Two electrons in a one-dimensional trap, between two solvable couplings

Two electrons in ℝ have H = ½(p₁² + p₂² + r₁² + r₂²) + V in oscillator units, with V = 3.5/r at distance r. In effective atomic units that is ω = 4/49. E is the lowest level with odd relative parity (a triplet) and an unexcited centre of mass.

Bounds are rounded outwards (lower ones down, upper ones up), and λ's fraction of the way between the solvable couplings is rounded down. Relative errors come from the printed numbers.

Write the state as f(r) times the free r exp(−r²/4). On f, H = 2 + K + V, and means ⟨…⟩ have the weight r² exp(−r²/2). Here Krᵏ = k rᵏ − k(k + 1) rᵏ⁻². With V = λ/r and ε = E − 2, f = Σcₖrᵏ needs k(k + 1)cₖ = λcₖ₋₁ + (k − 2 − ε)cₖ₋₂, with c₀ = 1.

To end at degree 2 the series needs ε = 2, and then c₁ = (1/2)λ, c₂ = −1/3 + (1/12)λ² and c₃ = −(5/72)λ + (1/144)λ³. The largest zero of c₃, λ² = 10, λ ≈ 3.16228, gives the nodeless ground state f ≈ 1 + 1.581r + 0.5000r².

To end at degree 3 the series needs ε = 3, and then c₁ = (1/2)λ, c₂ = −1/2 + (1/12)λ², c₃ = −(1/8)λ + (1/144)λ³ and c₄ = 1/40 − (1/96)λ² + (1/2880)λ⁴. The largest zero of c₄, λ² = 15 + √153, λ ≈ 5.23157, gives likewise f ≈ 1 + 2.616r + 1.781r² + 0.3404r³.

ε(λ) is concave, being a minimum of linear functions, and λ = 3.5 lies at least 0.16320 of the way from 3.16228 to 5.23157, so ε ≥ 2 + 0.16320 ≥ 2.163. The two exact states, used as trial states, give the tangents 2 + 0.33772 × 0.52271 ≤ 2.1766 and 3 − 1.73157 × 0.45039 ≤ 2.2202, whose slopes are their means of 1/r. The chord can be rescaled. Give the first problem 0.85 of the relative kinetic energy and 0.774 of the trap, and the second the rest. They use 3.16228(0.85³ × 0.774)^¼ + 5.23157(0.15³ × 0.226)^¼ ≈ 3.4951 of λ, so ε ≥ (7/2)√(0.85 × 0.774) + (9/2)√(0.15 × 0.226) − 3/2 ≥ 2.1674.

At λ = 3.5 itself, take ε = 2.142, the best from a scan, and stop at degree 3, working with exact coefficients and rounding only for display:
f ≈ 1 + 1.75r + 0.66383r² + 0.027076r³
(K + V − 2.142)f ≈ 0.0005030r² + 0.02323r³.
Both are positive, so Barta gives ε ≥ 2.142.
With 2.282 and degree 2:
f ≈ 1 + 1.75r + 0.6405r²
(K + V − 2.282)f ≈ −0.001750r − 0.1806r².
Their signs differ everywhere, so the mean energy is lower and ε ≤ 2.282.

⟨Krᵏ⟩ = 0 and ⟨r⟩ = μ = 2√(2/π) ≈ 1.595769 give ⟨r²⟩ = 3, ⟨r³⟩ = 4μ, ⟨r⁴⟩ = 15, ⟨r⁵⟩ = 24μ and ⟨r⁶⟩ = 105. So Barta's unrounded f has ⟨f²⟩ ≈ 44.417, mean 2.142 + 0.032137 and variance 0.000263. The series ends at degree 3 with one change of sign at λ ≈ 1.622, where the second level is therefore at least 3, and it rises with λ, so Temple subtracts 0.000263/(3 − 2.174137).

Against the estimate ε ≈ 2.17399320 from 14 powers:
method | ε | relative error
chord | ≥ 2.163 | 0.51%
rescaled chord | ≥ 2.1674 | 0.30%
series of degree 3 | ≥ 2.142 | 1.5%
Temple | ≥ 2.17381 | 0.0084%
better tangent | ≤ 2.1766 | 0.12%
series of degree 2 | ≤ 2.282 | 5.0%
mean of Barta's f | ≤ 2.17414 | 0.0068%
Hence 4.17381 ≤ E ≤ 4.17414.